Sharing the kinetic energy among the terms of the potential 4 ln r + r

In the continuum in three dimensions, H = −∇² + V(r) (ħ = 1, mass ½), with V(r) = 4 ln r + r. Bound the lowest level E for ℓ = 0, ℓ = 2 and ℓ = 4 by splitting H into two one-term problems. Errors, in brackets, are relative to the kinetic energy.

Bounds are rounded outwards (lower ones down, upper ones up), and the scaled levels ε are rounded down. Errors come from the printed numbers.

Give each term a share x of T = −∇². The lowest level of a sum is at least the sum of the lowest levels, which by scaling are 4[ε − ½ ln(4/x)] for 4 ln r and x^(1/3) ε for r. Each ε is the level for coefficients of unit size. It depends on λ, where the centrifugal term is (λ² − ¼)/r². Validated node counts bound ε from below. The best shares make ⟨T⟩ equal in the pieces' own ground states. Next, λ²/r² can have its own shares y, so that a piece's kinetic part is proportional to x(−d²/dr² − 1/(4r²)) + yλ²/r², and its own λ is λ√(y/x). The best y make the pieces agree on ⟨1/r²⟩ too. Moments are uncertified, as is a piece's slack, which is its energy in the true state minus its lowest level. Errors are measured from the middle of the true level's interval.

For ℓ = 0, λ = 0.5, and the true level has 2.335238 < E < 2.335239, ⟨T⟩ ≈ 2.44 and ⟨1/r²⟩ ≈ 3.89. With ε = 1.04433 and 2.3381, equal shares give 0.018 + 1.856, or E ≥ 1.87 (19%), and ⟨T⟩ ≈ 4.00 and 1.24. Shares 0.82 and 0.18 give 1.00783 + 1.32014, or E ≥ 2.3279 (0.30%), with ⟨T⟩ ≈ 2.44 and 2.44, and ⟨1/r²⟩ ≈ 3.97 and 3.53. With both kinds of share:
term | x | y | own λ | ε | level | ⟨1/r²⟩ | share of slack
4 ln r | 0.8 | 0.852 | 0.51599 | 1.05725 | 1.01012 | 3.89 | 23%
r | 0.2 | 0.148 | 0.43012 | 2.25885 | 1.32098 | 3.89 | 77%
This sums to E ≥ 2.3311 (0.17%), so y removes 44% of the error. The radial function exp(−½(r/b)²) has ⟨H⟩ ≈ 1.5/b² + 0.0729799 + 4 ln b + 1.12838b. At b = 0.784 that is 2.4404 − 0.9004 + 0.8846, so E ≤ 2.425 (3.7%). The radial function exp(−½(r/b)^1.5) has ⟨H⟩ ≈ 0.846324/b² + 1.127425 + 4 ln b + 1.504575b. At b = 0.589 that is 2.439529 − 0.989891 + 0.886195, so E ≤ 2.33584 (0.025%).

For ℓ = 2, λ = 2.5, and the true level has 7.421305 < E < 7.421306, ⟨T⟩ ≈ 2.98 and ⟨1/r²⟩ ≈ 0.364. With ε = 2.0133 and 4.24818, equal shares give 3.894 + 3.372, or E ≥ 7.26 (5.4%), and ⟨T⟩ ≈ 4.00 and 2.25. Shares 0.672 and 0.328 give 4.48562 + 2.92973, or E ≥ 7.4153 (0.20%), with ⟨T⟩ ≈ 2.98 and 2.98, and ⟨1/r²⟩ ≈ 0.370 and 0.353. With both kinds of share:
term | x | y | own λ | ε | level | ⟨1/r²⟩
4 ln r | 0.6 | 0.693 | 2.6868 | 2.06976 | 4.48480 | 0.365
r | 0.4 | 0.307 | 2.1902 | 3.98402 | 2.93545 | 0.364
This sums to E ≥ 7.4202 (0.037%), so y removes 82% of the error. The radial function r² exp(−½(r/b)^1.5) has ⟨H⟩ ≈ 1.534356/b² + 3.811981 + 4 ln b + 2.727745b. At b = 0.718 that is 2.976304 + 2.486838 + 1.958521, so E ≤ 7.42167 (0.012%).

For ℓ = 4, λ = 4.5, and the true level has 10.470608 < E < 10.470609, ⟨T⟩ ≈ 3.45 and ⟨1/r²⟩ ≈ 0.145. With ε = 2.49711 and 5.79442, equal shares give 5.8296 + 4.5990, or E ≥ 10.428 (1.2%), and ⟨T⟩ ≈ 4.00 and 3.07. Shares 0.58 and 0.42 give 6.12640 + 4.33937, or E ≥ 10.4657 (0.14%), with ⟨T⟩ ≈ 3.45 and 3.44, and ⟨1/r²⟩ ≈ 0.147 and 0.142. With both kinds of share:
term | x | y | own λ | ε | level | ⟨1/r²⟩
4 ln r | 0.5 | 0.595 | 4.9089 | 2.57264 | 6.131677 | 0.145
r | 0.5 | 0.405 | 4.0500 | 5.4661 | 4.338446 | 0.145
This sums to E ≥ 10.47012 (0.014%), so y removes 90% of the error. The radial function r⁴ exp(−½(r/b)^1.6) has ⟨H⟩ ≈ 2.680944/b² + 4.6335124 + 4 ln b + 3.280526b. At b = 0.882 that is 3.446280 + 4.131260 + 2.893424, so E ≤ 10.47097 (0.010%).